The octupole polarizability of a tenth-power sombrero well, in two dimensions

One particle moves in the 2D continuum with H = −½∇² + V and V = −9r⁴ + 9r¹⁰/2. The positive function ψ = exp(−r⁶/2) solves Hψ = Eψ with E = 0, and so is the ground state. For W = r³ cos 3φ, bound α = 2⟨Wψ|(H − E)⁻¹|Wψ⟩/⟨ψ|ψ⟩ from both sides, using only averages in ψ. Bounds are rounded outwards. Widths are taken from the printed bounds; other table entries, intermediate steps and diagnostics use unrounded values.

As an exception, percentages come from the printed numbers.

The density ψ² has ⟨r⁴⟩ ≈ 0.373282, ⟨r⁶⟩ ≈ 0.333333 and ⟨r⁸⟩ ≈ 0.336979. With u = rψ′/ψ, ⟨u²r⁴⟩ ≈ 6.71908, ⟨u²r⁶⟩ ≈ 9.33333 and ⟨u²r⁸⟩ ≈ 13.4791, and by parts ⟨2urᵏ⟩ = −(k + 2)⟨rᵏ⟩. The angular factor Y = cos 3φ has mean square 1/2, and −r²∇²Y = 9Y.

For a trial response Fψ, the energy above E is ½⟨|∇F|²⟩, so Hylleraas's principle reads α ≥ ⟨4FW − |∇F|²⟩. With F = f(r)Y this is (1/2)⟨4fr³ − f′² − 9f²/r²⟩. The best multiple of r³ gives Kirkwood's α ≥ (1/2)×0.66667²/6.7191 ≈ 0.03307. Adding r⁵ gives the matrix [6.71908, 8.00000; 8.00000, 11.4573] and source v = (0.666667, 0.673957), so f = 0.1730 r³ − 0.06200 r⁵ and α ≥ (1/2)×0.0735749 ≈ 0.036787.

From above, take any flow J that carries the induced charge, −∇·(ψ²J) = 2ψ²W. Then ⟨4FW − |∇F|²⟩ = ⟨|J|² − |J − ∇F|²⟩, so α ≤ ⟨|J|²⟩ (Thomson's principle), with no need for a gap. For J = aY r̂ + br∇Y, any a(r) fixes 9b = 2r⁴ + ra′ + (1 + 2u)a, and α ≤ (1/2)⟨a² + 9b²⟩. A purely angular flow gives α ≤ (2/9)⟨r⁸⟩ ≈ 0.07489. For a = cr², the bound is (1/18)[1.34791 − 2×3.33333c + Bc²], with B = 4×6.71908 − 18×0.373282 ≈ 20.1572. At c ≈ 0.1654 it is α ≤ 0.04427. Two terms have B = [20.1572, 24.0000; 24.0000, 31.6760] and the source 5v, so a = 0.3954 r² − 0.1932 r⁴ and α ≤ 0.037832.

With n terms on each side (powers 3, 5, 7, 9, … in f, and one lower in a):
n | ms | α ≥ | α ≤ | width/α
1 | 0.9 | 0.0330 | 0.0443 | 31%
2 | 2 | 0.0367 | 0.0379 | 3.2%
3 | 3 | 0.036988 | 0.037044 | 0.15%
4 | 7 | 0.03699315 | 0.03699401 | 0.0023%
6 | 11 | 0.036993195 | 0.036993281 | 0.00023%
8 | 23 | 0.03699320286 | 0.03699320347 | 1.6×10⁻⁶%

Before rounding, the width is exactly ⟨|J − ∇F|²⟩. The flow accounts for 65% of it at n = 1 and 76% at n = 2. Kirkwood's value, 0.0330733, is 11% too low. Read backwards with the last row, Unsöld's α ≤ 2⟨W²⟩/Δ limits the gap Δ from E to this channel's spectrum to at most 9.011.